Exactly solvable pieces for the spin-5/2 Heisenberg model on the Union Jack lattice, J = (1, 1/3)

Spins 5/2 sit on the infinite Union Jack lattice (the dual of the tiling 4.8²). Its 2D cell has two sites (A, B), and A(1,0) is A shifted by (1,0) cells. Each cell's six bonds form two symmetry classes:
class 1, J₁ = 1: A–A(1,0), A–A(0,1) (making a connected net)
class 2, J₂ = 1/3: A–B, A–B(1,0), A–B(0,−1), A–B(1,−1) (making a connected net)
H = Σ J Sᵢ·Sⱼ counts each bond once, with ħ = 1. Bound the ground-state energy per site, e.

Decimal bounds are rounded outwards (lower ones down, upper ones up). Gaps and percentages come from the printed numbers.

Let cₖ be the mean of ⟨S·S⟩ over class k. The classes have 1 and 2 bonds per site, so e = c₁ + (2/3)c₂. An operator inequality on a small piece, averaged over its symmetry copies, constrains c₁ and c₂ in any state. Minimizing e under such constraints gives a lower bound. A piece's sites are numbered as listed, and a sum of spins shares its letter with its quantum number.

Single bonds allow −35/4 ≤ c₁, c₂ ≤ 25/4, so e ≥ −175/12, with the optimum c = (−35/4, −35/4).

Stars.
(a) On the four-arm star {A, A(1,0), A(−1,0), A(0,1), A(0,−1)}, K = S₂+S₃+S₄+S₅ and T = S₁+K give S₁·K = (1/2)T(T+1) − (1/2)K(K+1) − 35/8, with minimum −55/2 at (K, T) = (10, 15/2) (next −25 at (9, 13/2), then −45/2 at (8, 11/2)). Its four bonds of class 1 give 4c₁ ≥ −55/2, which the last optimum's −35 violates.
(b) On the eight-arm star {A, B, A(1,0), A(−1,0), A(0,1), A(0,−1), B(1,0), B(0,−1), B(1,−1)}, K = S₂+…+S₉ and T = S₁+K give S₁·K = (1/2)T(T+1) − (1/2)K(K+1) − 35/8, with minimum −105/2 at (K, T) = (20, 35/2) (next −50 at (19, 33/2), then −95/2 at (18, 31/2)). Its bonds 1–3, 1–4, 1–5, 1–6 (class 1) and 1–2, 1–7, 1–8, 1–9 (class 2) give 4c₁ + 4c₂ ≥ −105/2, which the last optimum's −70 violates.
By (a) and (b), e = (1/12)(4c₁) + (1/6)(4c₁ + 4c₂) ≥ −55/24 − 35/4 = −265/24, now at c = (−55/8, −25/4).

Simplices.
(c) On the triangle {A, B, A(0,1)}, T = S₁+S₂+S₃ gives S₁·S₂ + S₁·S₃ + S₂·S₃ = (1/2)T(T+1) − 105/8, with minimum −51/4 at T = 1/2 (next −45/4 at 3/2, then −35/4 at 5/2). Its bonds 1–3 (class 1) and 1–2, 2–3 (class 2) give c₁ + 2c₂ ≥ −51/4, which the last optimum's −155/8 violates.
By (a) and (c), e = (1/6)(4c₁) + (1/3)(c₁ + 2c₂) ≥ −55/12 − 17/4 = −53/6, now at c = (−55/8, −47/16).

Complete multipartite pieces.
(d) On the square pyramid {B, A, A(−1,1), A(−1,0), A(0,1)}, K = S₂+S₃, L = S₄+S₅ and T = S₁+K+L give S₁·K + S₁·L + K·L = (1/2)T(T+1) − (1/2)L(L+1) − (1/2)K(K+1) − 35/8, with minimum −34 at (K, L, T) = (5, 5, 1/2) (next −65/2 at (5, 5, 3/2)). Its bonds 2–4, 2–5, 3–4, 3–5 (class 1) and 1–2, 1–3, 1–4, 1–5 (class 2) give 4c₁ + 4c₂ ≥ −34, which the last optimum's −157/4 violates.
By (a) and (d), e = (1/12)(4c₁) + (1/6)(4c₁ + 4c₂) ≥ −55/24 − 17/3 = −191/24, now at c = (−55/8, −13/8).

Pieces with weighted inner bonds.
(e) On the 5-site piece {A, A(1,0), B, A(−1,0), A(0,1)}, K = S₄+S₅, L = S₃+K, M = S₂+L and T = S₁+M give 11S₁·M + 5S₃·K = (11/2)T(T+1) − (11/2)M(M+1) + (5/2)L(L+1) − (5/2)K(K+1) − 70, with minimum −255 at (K, L, M, T) = (5, 9/2, 7, 9/2) and (5, 11/2, 8, 11/2) (next −250 at (5, 7/2, 6, 7/2) and (5, 13/2, 9, 13/2)). Its bonds 1–2, 1–4, 1–5 (class 1) and 1–3, 3–4, 3–5 (class 2), counted with their weights, give 33c₁ + 21c₂ ≥ −255, which the last optimum's −261 violates.
By (d) and (e), e = (1/48)(4c₁ + 4c₂) + (1/36)(33c₁ + 21c₂) ≥ −17/24 − 85/12 = −187/24, now at c = (−51/8, −17/8).

Trial states give upper bounds.
Put the whole cell up, reversing with each step along the first or second axis. Then 2 of 2 and 2 of 4 bonds are antiparallel, so c = (−25/4, 0) and e ≤ −25/4 = −6.25.
On each antiparallel bond, with i up and j down, now apply exp(−2iθ SˣᵢSʸⱼ), and write s = sin θ, u = cos θ. These gates commute, and a partner of spin S shortens a site's mean spin by u^(2S). Summing 2S over a site's partners gives m = 30 (A) and 10 (B). With g = uᵐ⁻¹, a gated bond's ⟨S·S⟩ is multiplied by gᵢgⱼ + s(gᵢ + gⱼ), and any other's by u^(2S) for each partner that its ends don't share:
  c₁ = −(25/4)u⁵⁸ − (25/2)su²⁹
  c₂ = (25/8)u²⁰ − (25/8)u³⁸ − (25/8)su⁹ − (25/8)su²⁹
At s = 0.04, c ≈ (−6.4549, −0.2022) and e ≤ −6.5897.

Each row keeps the pieces above it, except in the last column. Gaps run from the exact fractions above to the −6.5897 of the gated state, relative to its magnitude.
pieces added | inequalities kept for these pieces (the strongest for each left side) | e ≥ | gap | e ≥ from these and single bonds
single bonds | 4 | −14.5834 | 121% | −14.5834
stars | 7 | −11.0417 | 68% | −11.0417
simplices | 1 | −8.8334 | 34% | −10.0834
complete multipartite pieces | 4 | −7.9584 | 21% | −8.1667
pieces with weighted inner bonds | 129 | −7.7917 | 18% | −7.7922
The last column also rests on:
  4c₁ ≥ −30, from equal weights on the square {A, A(1,1), A(1,0), A(0,1)} (opposite corners first)
  32c₁ + 52c₂ ≥ −315, from weights 8 (1–2, 1–3, 1–4, 1–5, 1–6, 1–7, 1–8, 1–9) and 5 (2–3, 4–5, 6–7, 8–9) on the four-triangle windmill {A, B, A(−1,0), A(1,0), B(1,−1), A(0,1), B(1,0), A(0,−1), B(0,−1)}
  for simplices, e = (2/3)c₁ + (1/3)(c₁ + 2c₂) ≥ −35/6 − 17/4 = −121/12
  for complete multipartite pieces, e = (1/12)(4c₁) + (1/6)(4c₁ + 4c₂) ≥ −5/2 − 17/3 = −49/6
  for pieces with weighted inner bonds, e = (23/783)(33c₁ + 21c₂) + (1/1044)(32c₁ + 52c₂) ≥ −1955/261 − 35/116 = −8135/1044
Of the inequalities kept in all rows together, 134 aren't printed above, as no bound in the table needs them.

So −7.7917 ≤ e ≤ −6.5897. The gated state leaves slack 7.3716 in (d) and 37.7421 in (e). Multiplied by 1/48 and 1/36, that is 13% and 87% of the gap of 1.2020. With e ≤ −6.5897, single bonds and the lettered inequalities force −6.875 ≤ c₁ ≤ −3.509; −4.621 ≤ c₂ ≤ 0.428.

Varying J₂ alone also uses:
  2c₁ + 8c₂ ≥ −85/2, from weights 2 (1–2, 1–3, 1–4, 1–5) and 1 (2–3, 4–5) on the bow tie {B, A, A(0,1), A(−1,0), A(−1,1)}
  20c₁ + 48c₂ ≥ −255, from weights 12 (1–2, 1–3, 1–4, 1–5) and 5 (2–4, 2–5, 3–4, 3–5) on the square pyramid {B, A, A(−1,1), A(−1,0), A(0,1)}
  20c₁ + 56c₂ ≥ −290, from weights 14 (1–2, 1–3, 1–4, 1–5) and 5 (2–4, 2–5, 3–4, 3–5) on the square pyramid {B, A, A(−1,1), A(−1,0), A(0,1)}
  20c₁ + 64c₂ ≥ −330, from weights 16 (1–2, 1–3, 1–4, 1–5) and 5 (2–4, 2–5, 3–4, 3–5) on the square pyramid {B, A, A(−1,1), A(−1,0), A(0,1)}
  24c₁ + 44c₂ ≥ −250, from weights 6 (1–2, 1–3, 1–4, 1–5, 1–6, 1–7, 1–8, 1–9) and 5 (2–3, 4–5, 6–7, 8–9) on the four-triangle windmill {A, B, A(−1,0), A(1,0), B(1,−1), A(0,1), B(1,0), A(0,−1), B(0,−1)}
  32c₁ + 52c₂ ≥ −315, as above
The bound is then a broken line:
J₂ | optimal c | e ≥
0 to 7/22 | (−55/8, −75/56) | −55/8 − (75/28)J₂
7/22 to 1/2 | (−51/8, −17/8) | −51/8 − (17/4)J₂
1/2 to 13/16 | (−127/20, −43/20) | −127/20 − (43/10)J₂
13/16 to 11/12 | (−43/8, −11/4) | −43/8 − (11/2)J₂
11/12 to 6/5 | (−195/68, −70/17) | −195/68 − (140/17)J₂
6/5 to 7/5 | (−9/4, −35/8) | −9/4 − (35/4)J₂
7/5 to 8/5 | (−1/2, −5) | −1/2 − 10J₂
8/5 to 2 | (5/2, −95/16) | 5/2 − (95/8)J₂